Three lower bounds compared for a cosh-type well in three-dimensional hyperbolic space

(a) A particle in three-dimensional hyperbolic space of curvature −1 has H = −∇² + V with V = (1/2) cosh⁴r + (1/2) cosh²r − 8 sech⁴r (ħ²/2m = 1), where r is the distance from a fixed point. E₀ is its lowest energy. Bound E₀ by a solvable potential, by a factorization and by Temple's inequality.
(b) As in (a), with V = cosh⁴r + (1/2) cosh²r − 8 sech⁴r.

Bounds are rounded outwards (lower ones down, upper ones up), and energy variances are rounded up. Gaps, percentages and ratios of misses come from the rounded numbers as printed.

(a) The ground state has no node, so work among radial states. Here ∇²ψ = ψ″ + 2ψ′ coth r, with weight sinh²r. Put y = sech²r ∈ (0, 1], so that y′ = −2y tanh r, tanh²r = 1 − y and V = 1/(2y²) + 1/(2y) − 8y².

The Pöschl–Teller potential V₀ = −63y/4 has levels eₙ = 1 − (5/2 − 2n)² for n < 5/4, and a continuum from 1. Since
  y²(V − V₀ − 35/4) = 1/2 + y/2 − 35y²/4 + 63y³/4 − 8y⁴ = (1 − y)[8y(y − 3/5)² + (37/20)(y − 94/185)² + 207/9250] ≥ 0
min–max gives E₀ ≥ −21/4 + 35/4 = 7/2.

For real W(r), integrating ‖ψ′ + Wψ‖² by parts gives H = A†A + U, with A = d/dr + W and U = V + div W − W², where div W = W′ + 2W coth r. As A†A ≥ 0, E₀ ≥ inf U, and a number lies under U if the difference can be written with no negative term. With W = (a/y + b) tanh r, U = (1/2 − a²)/y² + (a² − 2ab + 4a + 1/2)/y + 2ab − b² − a + 2b + (b² + b)y − 8y², and inf U is largest near a = 0.384 and b = 3.21. For W = (5/(12y) + 19/6) tanh r,
  div W = 5/(3y) + 71/12 + 19y/6 and W² = 25/(144y²) + 355/(144y) + 133/18 − 361y/36
  U = 47/(144y²) − 43/(144y) − 53/36 + 475y/36 − 8y²
  y²(U − 15/4) = 47/144 − 43y/144 − 47y²/9 + 475y³/36 − 8y⁴ = (1 − y)[8y(y − 2/5)² + (217/180)(y − 161/310)² + 113/93000] ≥ 0
so E₀ ≥ 15/4 = 3.75.

Let E₁ be the next level in this sector. The Pöschl–Teller potential V₀ = −30y has levels eₙ = 1 − (4 − 2n)² for n < 2, and a continuum from 1. Since
  y²(V − V₀ − 1061/72) = 1/2 + y/2 − 1061y²/72 + 30y³ − 8y⁴ = (y − 3/8)²[y(24 − 8y) + 59/18] + (10/9)(y − 3/16)² ≥ 0
min–max gives E₁ ≥ −3 + 1061/72 = 845/72 > 23/2. If E₁ ≥ ρ, then (H − E₀)(H − ρ) ≥ 0, so a state of mean energy η < ρ and variance σ² gives Temple's bounds η − σ²/(ρ − η) ≤ E₀ ≤ η.

For ψ = φ = (sech r)^(11/2), (H + 77/4)ψ = (1/(2y²) + 1/(2y) + 143y/4 − 8y²)φ. Averaging over the normalized φ², ⟨yⁿ⁺¹⟩/⟨yⁿ⟩ = (2n + 9)/(2(n + 6)), so ⟨1/y⁴⟩ = 128/7, ⟨1/y³⟩ = 32/7, ⟨1/y²⟩ = 16/7, ⟨1/y⟩ = 10/7, ⟨y⟩ = 3/4, ⟨y²⟩ = 33/56, ⟨y³⟩ = 429/896 and ⟨y⁴⟩ = 715/1792. Then
  (ψ, (H + 77/4)ψ) = ⟨1/(2y²) + 1/(2y) + 143y/4 − 8y²⟩ = 8/7 + 5/7 + 429/16 − 33/7 = 2683/112
  ‖(H + 77/4)ψ‖² = ⟨1/(4y⁴) + 1/(2y³) + 1/(4y²) + 143/(4y) + 111/4 − 8y + 20449y²/16 − 572y³ + 64y⁴⟩ = 32/7 + 16/7 + 4/7 + 715/14 + 111/4 − 6 + 674817/896 − 61347/224 + 715/28 = 524213/896
so η = −77/4 + 2683/112 = 527/112 and σ² = 524213/896 − (2683/112)² < 11.3. Thus E₀ ≥ 527/112 − 11.3/(23/2 − 527/112) > 3.04.

So 3.75 ≤ E₀ ≤ 4.71, a gap of 8.6% of the zero-point energy (11.1). Numerically (uncertified) E₀ ≈ 4.061. On the same scale the lower bounds 3.50, 3.75 and 3.04 miss it by 5.1%, 2.8% and 9.2%, and the upper by 5.8%. Here the factorization comes 0.561/0.311 ≈ 1.8 times closer than the solvable potential.

(b) Put y = sech²r ∈ (0, 1], so that y′ = −2y tanh r, tanh²r = 1 − y and V = 1/y² + 1/(2y) − 8y².

The Pöschl–Teller potential V₀ = −20y has levels eₙ = 1 − (3 − 2n)² for n < 3/2, and a continuum from 1. Since
  y²(V − V₀ − 318/25) = 1 + y/2 − 318y²/25 + 20y³ − 8y⁴ = (y − 5/8)²[y(10 − 8y) + 149/200] + (54/25)(y − 55/96)² ≥ 0
min–max gives E₀ ≥ −8 + 318/25 = 118/25.

With W = (a/y + b) tanh r, U = (1 − a²)/y² + (a² − 2ab + 4a + 1/2)/y + 2ab − b² − a + 2b + (b² + b)y − 8y², and inf U is largest near a = 0.661 and b = 3.26. For W = (3/(4y) + 19/6) tanh r,
  div W = 3/y + 67/12 + 19y/6 and W² = 9/(16y²) + 67/(16y) + 95/18 − 361y/36
  U = 7/(16y²) − 11/(16y) + 11/36 + 475y/36 − 8y²
  y²(U − 21/4) = 7/16 − 11y/16 − 89y²/18 + 475y³/36 − 8y⁴ = (1 − y)[(y − 9/20)²(1154/765 + 8y) + (169/340)(y − 67/130)²] ≥ 0
so E₀ ≥ 21/4 = 5.25.

The Pöschl–Teller potential V₀ = −42y has levels eₙ = 1 − (5 − 2n)² for n < 5/2, and a continuum from 1. Since
  y²(V − V₀ − 23) = 1 + y/2 − 23y² + 42y³ − 8y⁴ = (y − 2/5)²[y(178/5 − 8y) + 2599/800] + (2809/800)(y − 98/265)² ≥ 0
min–max gives E₁ ≥ −8 + 23 = 15.

For ψ = φ = (sech r)^(11/2), (H + 77/4)ψ = (1/y² + 1/(2y) + 143y/4 − 8y²)φ. Averaging over the normalized φ², ⟨yⁿ⁺¹⟩/⟨yⁿ⟩ = (2n + 9)/(2(n + 6)), so ⟨1/y⁴⟩ = 128/7, ⟨1/y³⟩ = 32/7, ⟨1/y²⟩ = 16/7, ⟨1/y⟩ = 10/7, ⟨y⟩ = 3/4, ⟨y²⟩ = 33/56, ⟨y³⟩ = 429/896 and ⟨y⁴⟩ = 715/1792. Then
  (ψ, (H + 77/4)ψ) = ⟨1/y² + 1/(2y) + 143y/4 − 8y²⟩ = 16/7 + 5/7 + 429/16 − 33/7 = 2811/112
  ‖(H + 77/4)ψ‖² = ⟨1/y⁴ + 1/y³ + 1/(4y²) + 143/(2y) + 79/4 − 8y + 20449y²/16 − 572y³ + 64y⁴⟩ = 128/7 + 32/7 + 4/7 + 715/7 + 79/4 − 6 + 674817/896 − 61347/224 + 715/28 = 577141/896
so η = −77/4 + 2811/112 = 655/112 and σ² = 577141/896 − (2811/112)² < 14.3. Thus E₀ ≥ 655/112 − 14.3/(15 − 655/112) > 4.28.

So 5.25 ≤ E₀ ≤ 5.85, a gap of 5.0% of the zero-point energy (12.0). Numerically (uncertified) E₀ ≈ 5.493. On the same scale the lower bounds 4.72, 5.25 and 4.28 miss it by 6.4%, 2.0% and 10%, and the upper by 3.0%. Here the factorization comes 0.773/0.243 ≈ 3.2 times closer than the solvable potential.